Three strictly correlated electrons in a row of two model atoms

On a continuous line, the density ρ is a sum of normalized peaks, with weights 0.5 for exp(−3|x|) and 2.5 for exp(−|x − 4|). Pairs at distance d repel with w = 1/(d + 1). V is the least mean repulsion of any plan, a joint distribution of the three positions with density ρ.

Bounds on the repulsion are rounded outwards (lower ones down, upper ones up), but the terms of a sum to the nearest. Gaps come from the printed numbers.

Let N(x) be the mean number to the left of x. For falling, convex w, Seidl's plan is optimal (Colombo, De Pascale and Di Marino): draw t uniformly from (0, 1), and put the electrons where N(x) = t, t + 1 and t + 2. It keeps the count in every interval as steady as whole numbers allow. Here the electrons' territories meet at x = 3.08 and 4.22.

To bound its energy, cut t into K equal slices. Since w is convex, a pair's mean repulsion in a slice is at least w at its mean distance (Jensen), and at most the chord of w there, drawn across all distances that the positions' ranges allow (w at the least, if they are unbounded). For K = 5, with the chords from unrounded positions:
t | ranges of the positions | mean positions | repulsion ≥ | ≤
0 to 0.2 | −∞ to −0.11, 3.08 to 3.42, 4.22 to 4.45 | −0.51, 3.26, 4.33 | 0.2096 + 0.1712 + 0.4831 ≥ 0.863 | 0.919
0.2 to 0.4 | −0.11 to 0.22, 3.42 to 3.67, 4.45 to 4.73 | 0.04, 3.55, 4.58 | 0.2217 + 0.1805 + 0.4926 ≥ 0.894 | 0.905
0.4 to 0.6 | 0.22 to 1.50, 3.67 to 3.87, 4.73 to 5.14 | 0.700, 3.775, 4.923 | 0.2454 + 0.1915 + 0.4655 ≥ 0.902 | 0.926
0.6 to 0.8 | 1.50 to 2.57, 3.87 to 4.04, 5.14 to 5.83 | 2.13, 3.96, 5.45 | 0.3534 + 0.2315 + 0.4016 ≥ 0.986 | 1.025
0.8 to 1 | 2.57 to 3.08, 4.04 to 4.22, 5.83 to ∞ | 2.85, 4.13, 6.83 | 0.4386 + 0.2008 + 0.2703 ≥ 0.909 | 1.099

Averaging over the slices, with the last upper bound standing for V in gap/V:
K | V ≥ | V ≤ | gap/V | time
1 | 0.865 | 2.468 | 175% | <0.01 s
2 | 0.896 | 1.219 | 35% | 0.01 s
5 | 0.9108 | 0.9748 | 7.0% | 0.02 s
20 | 0.9162 | 0.9239 | 0.84% | 0.05 s
100 | 0.91691 | 0.91785 | 0.10% | 0.3 s
500 | 0.917004 | 0.917139 | 0.015% | 1 s

The dual certificate is the Kantorovich potential u, whose slope at x is the leftward force from the other electrons when one is at x. With u(−∞) = 0, uncertified and from unrounded positions:
x | ρ | N(x) | the others | u′ | u
−1 | 0.046 | 0.021 | 3.1, 4.2 | 0.064 | 0.357
0 | 0.77 | 0.273 | 3.5, 4.5 | 0.082 | 0.431
1 | 0.10 | 0.550 | 3.8, 5.0 | 0.108 | 0.522
2 | 0.17 | 0.669 | 3.9, 5.3 | 0.170 | 0.658
3 | 0.46 | 0.960 | 4.2, 7.4 | 0.244 | 0.870
4 | 1.2 | 1.750 | 2.4, 5.6 | −8×10⁻⁵ | 1.040
5 | 0.46 | 2.540 | 0.9, 3.8 | −0.248 | 0.813
6 | 0.17 | 2.831 | 2.7, 4.1 | −0.170 | 0.601
7 | 0.062 | 2.938 | 3.0, 4.2 | −0.107 | 0.465
8 | 0.023 | 2.977 | 3.0, 4.2 | −0.072 | 0.378

Moving the peaks, with their shapes fixed (K = 200):
centres | V ≥ | V ≤
0, 2 | 1.04948 | 1.04996
0, 3 | 0.96825 | 0.96872
0, 6 | 0.85826 | 0.85856
0, 8 | 0.82595 | 0.82623